Random pinning in a harmonic checkerboard lattice: the zero-point energy

Atoms of mass 1 on the infinite checkerboard lattice (a square lattice with both diagonals in every second square) have one displacement x each. A site has 4 square bonds and 2 diagonal bonds. A bond costs ½K(x_i − x_j)², with K = 1 (square) and 3 (diagonal), and each site has a tether x². Independently, with probability 1/2, each tether is removed.
Bound the quantum ground-state energy per atom, e, with ħ = 1.

Bounds and ranges, including those in percent, are rounded outwards (lower ends down, upper ends up). Gaps and other percentages come from the printed bounds.

Let ξ = 1 or 0 be the factor on a tether's stiffness, so that ξ_k = ⟨ξᵏ⟩ = 1/2 for every k ≥ 1. With D the force-constant matrix in mass-weighted coordinates, e = ½ tr √D per atom. This is 1.692003 to 1.692004 if every ξ = 1, and 1.521767 to 1.521790 if every ξ = 0. It is jointly concave in the ξ's and, as a trace norm, jointly convex in their square roots. By Jensen's inequality, the uniform crystal with ξ = 1/2 gives e ≤ 1.6107, and that with ξ = 1/4 = ⟨√ξ⟩² gives e ≥ 1.5675. Raising one ξ lowers D^(−1/2), and with it the slope of e in any other, so e is also concave in the probability. Two pure domains thus give e ≥ 1/2 × 1.692003 + 1/2 × 1.521767 ≥ 1.6068.

At most μ₀ = 1 mode per atom can have ω > 0. The moments μ_k = tr Dᵏ per atom are sums over closed walks on the atoms. Staying has the weight (10 + 2ξ)/m, and stepping along a bond −K/m. Using one tether j times brings a factor ξ_j:
μ₁ = 10 + 2ξ₁ = 11
μ₂ = 122 + 40ξ₁ + 4ξ₂ = 144
μ₃ = 1624 + 732ξ₁ + 120ξ₂ + 8ξ₃ = 2054
μ₄ = 22642 + 12992ξ₁ + 2752ξ₂ + 176ξ₁² + 320ξ₃ + 16ξ₄ = 30726

Now 2e sums ω over the modes, and μ_k sums ω²ᵏ. By Hölder's inequality, e ≤ ½√(μ₀μ₁) ≤ 1.6584 and e ≥ ½√(μ₁³/μ₂) ≥ 1.5201. Polynomials that are nonnegative for ω ≥ 0 and have no odd power beyond ω, summed over the modes, do better:
(ω − 2)²(ω − 4)²(ω² + 12ω + 44) = ω⁶ − 48ω⁴ + 1200ω² − 3456ω + 2816 ≥ 0, so 6912e ≤ 2816μ₀ + 1200μ₁ − 48μ₂ + μ₃, or e ≤ 1.6143.
ω(ω − 3)²(ω − 4)²(61ω³ + 854ω² + 4309ω + 8232) = 61ω⁸ − 3194ω⁶ + 64621ω⁴ − 762480ω² + 1185408ω ≥ 0, so 2370816e ≥ 762480μ₁ − 64621μ₂ + 3194μ₃ − 61μ₄, or e ≥ 1.5893.

Such polynomials with n double roots need the moments up to μ_2n, and the best roots are Gauss nodes. The moments are exact, from an expansion in the fluctuations of ξ with the listed number of terms.
n | μ_2n/μ_(2n−1) | terms | e ≥ | e ≤ | gap/upper bound | seconds from n − 1 to n
2 | 15.0 | 36 | 1.5923 | 1.6126 | 1.3% | 0.003
3 | 15.7 | 134 | 1.6040 | 1.6091 | 0.32% | 0.005
4 | 16.1 | 488 | 1.60660 | 1.60838 | 0.11% | 0.007
5 | 16.4 | 1712 | 1.60757 | 1.60821 | 0.040% | 0.02
6 | 16.6 | 5869 | 1.607925 | 1.608161 | 0.015% | 0.04
8 | 16.8 | 65924 | 1.608105 | 1.608143 | 0.0024% | 0.5
10 | 16.9 | 713248 | 1.608134 | 1.608141 | 0.00044% | 9
In all, 1.608134 ≤ e ≤ 1.608141.

The random mixture lies 0.076% to 0.079% above two pure domains. At other probabilities, with n = 10:
probability | μ₁ | μ₂ | e ≥ | e ≤ | excess over domains
0.1 | 11.8 | 161.6 | 1.675363 | 1.675364 | 0.022% to 0.023%
0.25 | 11.5 | 155 | 1.650286 | 1.650288 | 0.050% to 0.052%
0.75 | 10.5 | 133 | 1.565395 | 1.565437 | 0.067% to 0.072%
0.9 | 10.2 | 126.4 | 1.539299 | 1.539436 | 0.03% to 0.05%